Ground state of a quantum graph with two independent loops and five Dirichlet ends

The wires are AB, AC, AD, BK, CE, CF, EG, EK, FH, GI, IJ, IL, JK, BO, CO, FO, GO, JO of length 1. On each, the Hamiltonian is −d²/dx². At an end marked O, ψ = 0. At the vertices A to L, ψ is continuous and its outgoing slopes add up to zero. Bound the lowest level λ₁.

Bounds are rounded outwards (lower ones down, upper ones up), and the tabulated energies are rounded up. Gaps come from the printed bounds.

The total length is 18, and cutting AD, FH or IL would isolate a part from O, so rearrangement onto an interval with one free end gives λ₁ ≥ π²/1296 ≥ 0.00761.

The torsion function w solves −w″ = 1. Its vertex values, named after the vertices, obey Σ(own − neighbour's)/ℓ = Σℓ/2, summed over a vertex's wires, of lengths ℓ:

6A − 2B − 2C − 2D = 3
−2A + 6B − 2K = 3
−A + 4C − E − F = 2
−2A + 2D = 1
−2C + 6E − 2G − 2K = 3
−2C + 6F − 2H = 3
−2E + 6G − 2I = 3
−2F + 2H = 1
−2G + 6I − 2J − 2L = 3
−2I + 6J − 2K = 3
−2B − 2E − 2J + 6K = 3
−2I + 2L = 1

So (A, B, C, D, E, F, G, H, I, J, K, L) = (2587, 1984, 1962, 2894, 2438, 1595, 1987, 1902, 2602, 1989, 2444, 2909)/614.

wire | ℓ | w, with x from the first end | maximum | ∫w | ∫w²
AB | 1 | 2587/614 − 148x/307 − x²/2 | 4.213 at A | 3.806 | 14.56
AC | 1 | 2587/614 − 159x/307 − x²/2 | 4.213 at A | 3.788 | 14.43
AD | 1 | 2587/614 + x − x²/2 | 4.713 at D | 4.547 | 20.69
BK | 1 | 992/307 + 767x/614 − x²/2 | 3.980 at K | 3.689 | 13.66
CE | 1 | 981/307 + 783x/614 − x²/2 | 3.971 at E | 3.666 | 13.49
CF | 1 | 981/307 − 30x/307 − x²/2 | 3.195 at C | 2.980 | 8.91
EG | 1 | 1219/307 − 72x/307 − x²/2 | 3.971 at E | 3.687 | 13.64
EK | 1 | 1219/307 + 313x/614 − x²/2 | 4.101 at x = 313/614 | 4.059 | 16.48
FH | 1 | 1595/614 + x − x²/2 | 3.098 at H | 2.931 | 8.61
GI | 1 | 1987/614 + 461x/307 − x²/2 | 4.238 at I | 3.820 | 14.68
IJ | 1 | 1301/307 − 153x/307 − x²/2 | 4.238 at I | 3.822 | 14.69
IL | 1 | 1301/307 + x − x²/2 | 4.738 at L | 4.571 | 20.92
JK | 1 | 1989/614 + 381x/307 − x²/2 | 3.980 at K | 3.693 | 13.69
BO | 1 | 992/307 − 1677x/614 − x²/2 | 3.231 at B | 1.699 | 3.76
CO | 1 | 981/307 − 1655x/614 − x²/2 | 3.195 at C | 1.681 | 3.68
FO | 1 | 1595/614 − 644x/307 − x²/2 | 2.598 at F | 1.382 | 2.47
GO | 1 | 1987/614 − 840x/307 − x²/2 | 3.236 at G | 1.701 | 3.77
JO | 1 | 1989/614 − 841x/307 − x²/2 | 3.239 at J | 1.703 | 3.78

For a positive function, the least value of −w″/w is a lower bound (Barta), so λ₁ ≥ 1/max w ≥ 0.2110. As a trial state, w gives λ₁ ≤ ∫w/∫w² ≈ 57.23/205.9, at most 0.2780.

Grounding one more vertex (ψ = 0 there) gives a lowest level of at most λ₂. The new torsion function peaks at 4.190 for A, 4.051 for B, 4.022 for C, 4.462 for D, 3.383 for E, 77/17 for F, 4.101 for G, 4.644 for H, 4.193 for I, 163/40 for J, 3.329 for K and 4.443 for L. With K grounded it has A = 4407/1558, B = 1124/779, C = 1725/779, D = 2593/779, E = 1497/779, F = 3283/1558, G = 3195/1558, H = 2031/779, I = 2127/779, J = 2197/1558, L = 5033/1558 and peaks at D, so Barta gives λ₂ ≥ 0.300.

With more digits, the energy of w is 57.226/205.92 ≈ 0.2779, and its variance is 18/205.92 − 0.2779² ≈ 0.0102. Temple's bound is 0.2779 − 0.0102/(0.3 − 0.2779), which leaves nothing. Each further step solves −v″ = w and replaces w by v. The table gives its energy and variance, and Temple's bound both with λ₂ ≥ 0.3 and with λ₂ ≥ 0.519, which an exact count of levels proves.

step | upper | variance | lower, with 0.3 | with 0.519 | smaller gap/upper | time so far
1 | 0.2780 | 0.0102 | no bound | 0.2356 | 15% | <1 ms
2 | 0.274762 | 0.000166 | 0.26818 | 0.27408 | 0.25% | 3 ms
3 | 0.274476 | 2.18×10⁻⁵ | 0.273621 | 0.274386 | 0.033% | 6 ms
4 | 0.274429 | 3.95×10⁻⁶ | 0.274274 | 0.274412 | 0.0062% | 9 ms